Is there a gap in a qubit chain with the moves 001 ↔ 100 and 011 ↔ 110?

Each site of an infinite chain has the states |0⟩, |1⟩, and H = Σhᵢ, where hᵢ acts on 3 consecutive sites as P₁ + P₂ + P₃, with orthogonal projectors on
P₁: |001⟩ − 2|100⟩
P₂: |011⟩ − 2|110⟩
P₃: the span of |010⟩, |101⟩, |111⟩
Bound Δ, the infimum of the positive spectrum over all finite defects and domain walls between zero-energy states.

All bounds are rounded outwards (lower ones down, upper ones up). The percentage width comes from the printed bounds, as does the percentage after “at least”, which is rounded down.

The moves conserve the count N(1). Up to period 3, the repeating pattern on which no term acts is 0.

Upper bounds. H maps a finite defect in such patterns only to other shapes and positions of it, and any positive level among these is at least Δ (z is the Bloch phase per step, tried at ±1). A search of hundreds of defects for low levels gave these examples:
- …000 1 000… only hops, in steps of 2. On it 5H = 10 − 2z − 2z⁻¹. At z = 1 this is 6/5.
- …000 11 000… reaches more than 1000 shapes. Keeping 3, 10, 40, 200, 1000 of them, always adding the narrowest neighbour (widths up to 6, 20, 80, 400, 2000), and minimizing ⟨H²⟩/⟨H⟩, which ignores zero modes, gives Δ ≤ 0.9760, 0.9715, 0.9715, 0.9715, 0.9715, the last at z = 1.

On 4 sites, h₁+h₂ splits the strings on which it acts into connected classes:
0001 0100: [[1,−2], [−2,9]]/5, characteristic polynomial 5x² − 10x + 1, eigenvalues (5 − 2√5)/5, (5 + 2√5)/5
0010 1000: [[6,−2], [−2,4]]/5, characteristic polynomial 5x² − 10x + 4, eigenvalues (5 − √5)/5, (5 + √5)/5
0011 0110 1001 1100: [[2,−2,−2,0], [−2,5,0,−2], [−2,0,5,−2], [0,−2,−2,8]]/5, eigenvalues 0, 1 (×2), 2
0101 (and 2 more with this spectrum): 2
0111 1101 (and 1 more with this spectrum): [[6,−2], [−2,9]]/5, eigenvalues 1, 2

On 5 sites, h₁+h₂+h₃ has these classes:
00001 00100 10000: [[1,−2,0], [−2,10,−2], [0,−2,4]]/5, characteristic polynomial 25x³ − 75x² + 46x − 4, eigenvalues 0.104, 0.701, 2.19
00010 01000: [[6,−2], [−2,9]]/5, eigenvalues 1, 2
00011 00110 01001 01100 10010 11000: [[2,−2,−2,0,0,0], [−2,6,0,−2,−2,0], [−2,0,10,−2,0,0], [0,−2,−2,9,0,−2], [0,−2,0,0,10,−2], [0,0,0,−2,−2,8]]/5, characteristic polynomial 625x⁶ − 5625x⁵ + 19800x⁴ − 34200x³ + 29416x² − 10848x + 864, eigenvalues 0.107, 0.905, 1.44, 1.69, …
00101 10001 10100: [[11,−2,0], [−2,5,−2], [0,−2,14]]/5, characteristic polynomial 25x³ − 150x² + 271x − 134, eigenvalues 0.805, 2.30, 2.90
00111 01101 10011 10110 11001 11100: [[7,−2,−2,0,0,0], [−2,10,0,0,−2,0], [−2,0,6,−2,−2,0], [0,0,−2,10,0,−2], [0,−2,−2,0,9,−2], [0,0,0,−2,−2,13]]/5, eigenvalues 3/5, 7/5, 8/5, 2, …
01010 (and 2 more with this spectrum): 3
01011 01110 11010 (and 1 more with this spectrum): [[11,−2,0], [−2,10,−2], [0,−2,14]]/5, eigenvalues 8/5, 12/5, 3
10111 11101: [[11,−2], [−2,14]]/5, eigenvalues 2, 3

A short certificate, checked exactly, is M = 0.87{h₁,h₂} + 0.1{h₂,h₃} + 0.03{h₃,h₄} + 0.65{h₁,h₃} + 0.35{h₂,h₄} + {h₁,h₄} + ΣᵢΣ_P aᵢ(P) Pᵢ ≥ 0, where h = ΣP:
projector | a₁, a₂, a₃, a₄ | 1 − Σa
P₁ | 0.32, −0.55, 0.52, 0.07 | 0.64
P₂ | −0.2, 0.3, −0.1, 0.36 | 0.64
P₃ | −0.7, 0.65, 0.2, 0.21 | 0.64
The anticommutators have total weight 1 at each distance up to 3, as in H², and farther terms commute and have products ≥ 0. So the translates of M add up to at most H² − 0.64H, and Δ ≥ 0.64.

Lower bounds. Let εₘ be the least nonzero level of m consecutive terms with open ends. Terms more than 2 apart commute, so their products are ≥ 0, and ‖h‖ ≤ 1. Squaring the block and adding its translates, as Knabe did, then gives Δ ≥ (mεₘ − 2²)/(m − 2), which no length below makes positive. More flexibly, a semidefinite program makes Σᵢⱼhᵢhⱼ/(m − |i − j|) − γΣhᵢ/m + Y⊗1 − 1⊗Y ≥ 0 on the block, where Y acts on the excited states of m − 1 terms, within each class of strings that they connect. Over all translates Y cancels and only distant products are missing, so H² ≥ γH and Δ ≥ γ.
m | largest matrix | εₘ ≥ | in the class of | unknowns in Y | γ | seconds
3 | 6 | 0.1039 | 00001 | 21 | fails (≈ −0.020) | 0.03
4 | 9 | 0.1108 | 000001 | 75 | 0.821 | 0.08
5 | 18 | 0.1107 | 0000001 | 231 | 0.922 | 0.2
6 | 36 | 0.1110 | 00000001 | 763 | 0.953 | 0.4
7 | 60 | 0.1110 | 000000001 | 2577 | 0.9668 | 5
8 | 100 | 0.1111 | 0000000001 | – | not run | 0.1
9 | 200 | 0.1111 | 00000000001 | – | not run | 0.5

What mattered at m = 6. Each version of that inequality is limited by a worst block state (uncertified), whose products at distance 0, 1, … add up to about the best γ, in units of its energy. With Y = 0 it has ≈0, <1, 2, 3, 42, 53% of its energy on successive terms, whereas Y forces equal shares.
version | % of its energy in the leading parts of h | products by distance | γ
Y = 0 | P₁: 57, P₃: 43 | 1.000, −0.933, −0.164, ≈0, ≈0, ≈0 | none
no products beyond distance 2 | P₁: 48, P₃: 34, P₂: 18 | 1.000, 0.110, −0.584 | 0.525
full | P₁: 62, P₃: 20, P₂: 18 | 1.000, 0.250, −0.601, 0.194, 0.096, 0.014 | 0.953

So 0.9668 ≤ Δ ≤ 0.9715, a width of 0.48% of the upper bound. The level ε₉ ≤ 0.1112, with ≈0, ≈0, ≈0, <1, <1, 2, 3, 42, 53% of its energy on successive terms, lies at least 88% below Δ: the ends put it inside the bulk gap.